Bounds from concavity in the extended Hubbard model on the square lattice of staggered dimers at n = 3/4

Spin-½ electrons move on an infinite two-dimensional lattice with sites A and B in each cell. Each cell's bonds, with the far end's cell offset in brackets, are of three types:
  α (dimers): A–B, with t = 1, V = 1.5
  β (between dimers): B–A(1,0), B–A(0,1), with t = 0.8, V = 1.2
  γ (between dimers): B–A(1,1), with t = 0.8, V = 1.2
Each site has four bonds.

  H = Σ_bonds [−t T_ij + V n_i n_j] + Σ_sites U d_i,

with T_ij = Σ_σ (c†_iσ c_jσ + h.c.), n_i = n_i↑ + n_i↓ and d_i = n_i↑ n_i↓. Here U = 4. There are n = 3/4 electrons per site, or 3/2 per cell, and e is the ground-state energy per site. What do energy bounds at other values of U prove about w = ⟨∂H/∂U⟩ per site, in any ground state at U = 4?

Bounds on e and w are rounded outwards (lower ones down, upper ones up). Gaps come from the printed numbers.

Here w = ⟨d_i⟩, averaged over equivalent terms. The ground state at U = 4 is a trial state at any other U, so e(U) ≤ e(4) + (U − 4)w. A lower bound at a larger U therefore limits w from below, and one at a smaller U from above.

Lower bounds come from Anderson's argument. In a symmetry-averaged state equivalent terms have equal means, so one cell of H − μ Σ n_i has the same mean as any cluster operator h with the same total coefficient for each type of term. That mean is at least the lowest level of h over all particle numbers. All sites are equivalent. The coefficients are optimized on the sites B00 A01 B01 A11, and then on A00 B00 A01 B01 A10 B10 A11 B11, there with T_ij and S_i·S_j allowed on further pairs (S_i the spin at i), in 7 s a point. Sites are named by position, so B10 is site B of cell (1,0). Upper bounds are from mean-field states or strips in matrix-product states of bond dimension up to 64. The gap between the two is given relative to the energy that the upper bound gains over uncorrelated sites, filled at random so as to minimize just the on-site terms.

At U = 4, with sites numbered from 1 as listed, the coefficients on four sites, at μ = 3.26, round to
  h = −T_23 − 1.6(T_12 + T_34)/2 − 0.8 T_14 + 3.62(d_1 + d_4)/2 + 4.38(d_2 + d_3)/2 + 1.5 n_2 n_3 + 2.4(n_1 n_2 + n_3 n_4)/2 + 1.2 n_1 n_4 − 3.12(n_1 + n_4)/2 − 3.4(n_2 + n_3)/2.
With 0, 1, 2, … electrons the lowest levels are about 0.00, −3.35, −5.687, −5.693, −4.77, −1.93, 1.89, 8.04, 15.36. The proved minimum gives e ≥ [−5.6926 + 3.26 × 1.5]/2 ≥ −0.402.

At U = 8, the coefficients on four sites, at μ = 6.33, round to
  h = −T_23 − 1.6(T_12 + T_34)/2 − 0.8 T_14 + 7.25(d_1 + d_4)/2 + 8.75(d_2 + d_3)/2 + 1.5 n_2 n_3 + 2.4(n_1 n_2 + n_3 n_4)/2 + 1.2 n_1 n_4 − 6.06(n_1 + n_4)/2 − 6.6(n_2 + n_3)/2.
The levels are about 0.00, −4.90, −8.58, −9.592, −9.584, −6.92, −3.14, 3.22, 11.08. The proved minimum gives e ≥ [−9.5924 + 6.33 × 1.5]/2 ≥ −0.049.

The table's other lower bounds, including all those on 8 sites, come from separate certificates that are not shown. Unless stated otherwise, what follows uses the better lower bound in each row.
U | lower bound, 4 sites | lower bound, 8 sites | upper bound | uncorrelated sites | gap
0 | −1.051 | −0.749 | – | – | –
1 | −0.817 | −0.508 | – | – | –
2 | −0.664 | −0.305 | −0.004 | 1.434 | 21%
3 | −0.525 | −0.134 | – | – | –
4 | −0.402 | 0.006 | 0.343 | 1.434 | 31%
6 | −0.199 | 0.183 | – | – | –
8 | −0.049 | 0.287 | 0.646 | 1.434 | 46%
12 | 0.139 | 0.405 | – | – | –
16 | 0.244 | 0.469 | – | – | –

The chords from U = 4 are:
  to 0: w ≤ (0.343 + 0.749)/4 ≤ 0.273
  to 1: w ≤ (0.343 + 0.508)/3 ≤ 0.284
  to 2: w ≤ (0.343 + 0.305)/2 ≤ 0.324
  to 3: w ≤ (0.343 + 0.134) ≤ 0.477
  to 6: w ≥ (0.183 − 0.343)/2 ≥ −0.080
  to 8: w ≥ (0.287 − 0.343)/4 ≥ −0.014
  to 12: w ≥ (0.405 − 0.343)/8 ≥ 0.007
  to 16: w ≥ (0.469 − 0.343)/12 ≥ 0.010
So 0.010 ≤ w ≤ 0.273, from U = 16 and 0. The trial state has 0.154 (uncertified). With four sites the range is −0.009 to 0.349. The short chord to 6 is not the best, and over so small a step the gap 0.337 amounts to 0.17 in w.

At U = 2 the best chords go to 8 and 0: w ≥ (0.287 + 0.004)/6 ≥ 0.048 and w ≤ (−0.004 + 0.749)/2 ≤ 0.373, against 0.190 in the trial state.
At U = 8 the best chords go to 16 and 3: w ≥ (0.469 − 0.646)/8 ≥ −0.023 and w ≤ (0.646 + 0.134)/5 ≤ 0.156, against 0.028 in the trial state.
These two ranges overlap, so they do not prove that w changes at all. Concavity also fills in the table: e(5) is at least the average of 0.006 and 0.183, so at least 0.094, and at most 0.343 + 1 × (0.273) ≤ 0.616.